Ground-state energy in 16 dimensions of matter with the Riesz repulsion 1/r¹⁸

Identical classical particles lie in 16 dimensions at mean density 1, with the pair energy v(r) = 1/r¹⁸. Bound e₀, the infimum of the energy per particle e over all periodic configurations, with any cell and any number of particles in it.

Bounds are rounded outwards (lower ones down, upper ones up). Gaps come from the printed bounds.

The potential is a mixture of Gaussians, v = ∫ exp(−τr²) dμ with dμ = τ⁸ dτ/Γ(9). Each is positive and has a positive transform, so it contributes at least the larger of 0 and [(π/τ)⁸ − 1]/2. So split v at τ = π into the narrow part s = Γ(9, πr²)/(Γ(9) r¹⁸) and the wide part w, with ŵ(k) = ∫₀^π (π/τ)⁸ exp(−π²k²/τ) dμ. Poisson summation gives
e = b + ½ Σ n s(r) + ½ Σ m ŵ(k),
where n is the mean number of partners at distance r, m ≥ 0 is the Bragg intensity at |k| > 0 (1 for each reciprocal vector of a lattice), and transforms use exp(−2πik·x). Both sums are nonnegative, as in Onsager's argument, so e₀ ≥ b = [ŵ(0) − w(0)]/2 ≈ (0.73931 − 0.08215)/2, which rounds down to 0.32858.

Crystals, with both sums taken over all shells and their tails bounded:
crystal | first two r (n) | ½ Σ n s | first two k (m) | ½ Σ m ŵ | e, at most
Barnes–Wall | 1.682 (4320), 2.06 (61440) | 0.0941 | 1.682 (4320), 2.06 (61440) | 0.0232 | 0.4459
D₁₆⁺ | 1.414 (480), 2 (61920) | 0.3974 | 1.414 (480), 2 (61920) | 0.0467 | 0.7727
D₁₆ | 1.354 (480), 1.915 (29152) | 0.91382 | 1.044 (32), 1.477 (480) | 0.10403 | 1.3465
D₁₆* | 1.044 (32), 1.477 (480) | 7.4551 | 1.354 (480), 1.915 (29152) | 0.0823 | 7.8660
ℤ¹⁶ | 1 (32), 1.414 (480) | 16.3548 | 1 (32), 1.414 (480) | 0.1619 | 16.8453

The sums can't both be small. For any radial Schwartz function g, Σ n g(r) − Σ m ĝ(k) = ĝ(0) − g(0), so g ≤ s and ĝ ≥ −ŵ give Cohn and Kumar's bound e₀ ≥ b + [ĝ(0) − g(0)]/2. One shell, the same in r and k, satisfies this identity for every cubic in x = πr² times e⁻ˣ if x² − 15x + 45 = 0 and n = m = eˣ/((1/4)x − 1). The larger root is x = 10.85, so r = 1.8588 and n = 30199. A cubic can thus gain at most (30199/2)(3.496×10⁻⁶ + 1.124×10⁻⁶), which rounds up to 0.0698. With x = πr² and y = πk², the transform takes x, x², x³ times e⁻ˣ to 8 − y, 72 − 18y + y², 720 − 270y + 30y² − y³ times e⁻ʸ. So
g = (0.0153 + 0.00661x + 0.00569x² − 0.000453x³) e⁻ˣ has
ĝ = (0.1517 + 0.01328y − 0.0079y² + 0.000453y³) e⁻ʸ.
Interval arithmetic proves both inequalities for this pair, which gains 0.0682: e₀ ≥ 0.396.

Optimized polynomials, verified in the same way. Gaps are relative to the upper bound. The shells (uncertified) are the first with a weight over 0.001 in the relaxed optimum, the cheapest n, m ≥ 0 that obey Poisson's formula to that degree. No configuration need have them.
degree | r (n) | k (m) | lower bound | gap | seconds
3 | 1.859 (3.02×10⁴) | 1.859 (3.02×10⁴) | 0.3983 | 11% | 0.1
7 | 1.778 (1.29×10⁴), 2.381 (1.07×10⁶) | 1.778 (1.29×10⁴), 2.38 (1.07×10⁶) | 0.4191 | 6.0% | 0.2
11 | 1.753 (9825), 2.288 (4.75×10⁵) | 1.753 (9825), 2.288 (4.75×10⁵) | 0.4260 | 4.5% | 0.2
19 | 1.741 (8620), 2.243 (3.16×10⁵) | 1.741 (8620), 2.243 (3.16×10⁵) | 0.4291 | 3.8% | 0.3
31 | 1.739 (8438), 2.235 (292789) | 1.739 (8438), 2.235 (292789) | 0.4294 | 3.7% | 0.5
So 0.4294 ≤ e₀ ≤ 0.4459.

On the Barnes–Wall crystal, the slack n (s − g)/2 or m (ŵ + ĝ)/2 of the last g is shared as 22.2% at r = 1.682, 27.9% at r = 2.06, 7.2% at r = 2.378, 11.3% at k = 1.682, 21.6% at k = 2.06, 6.4% at k = 2.378 and 3.4% farther out.

With the g of degree 31, Σ n (s − g) is at most twice the gap of 0.0165 in any configuration at least as good as the best crystal here. For r ≤ 1.4, s − g ≥ 0.0013, so a particle averages at most 26 partners there, where an ideal gas has 51.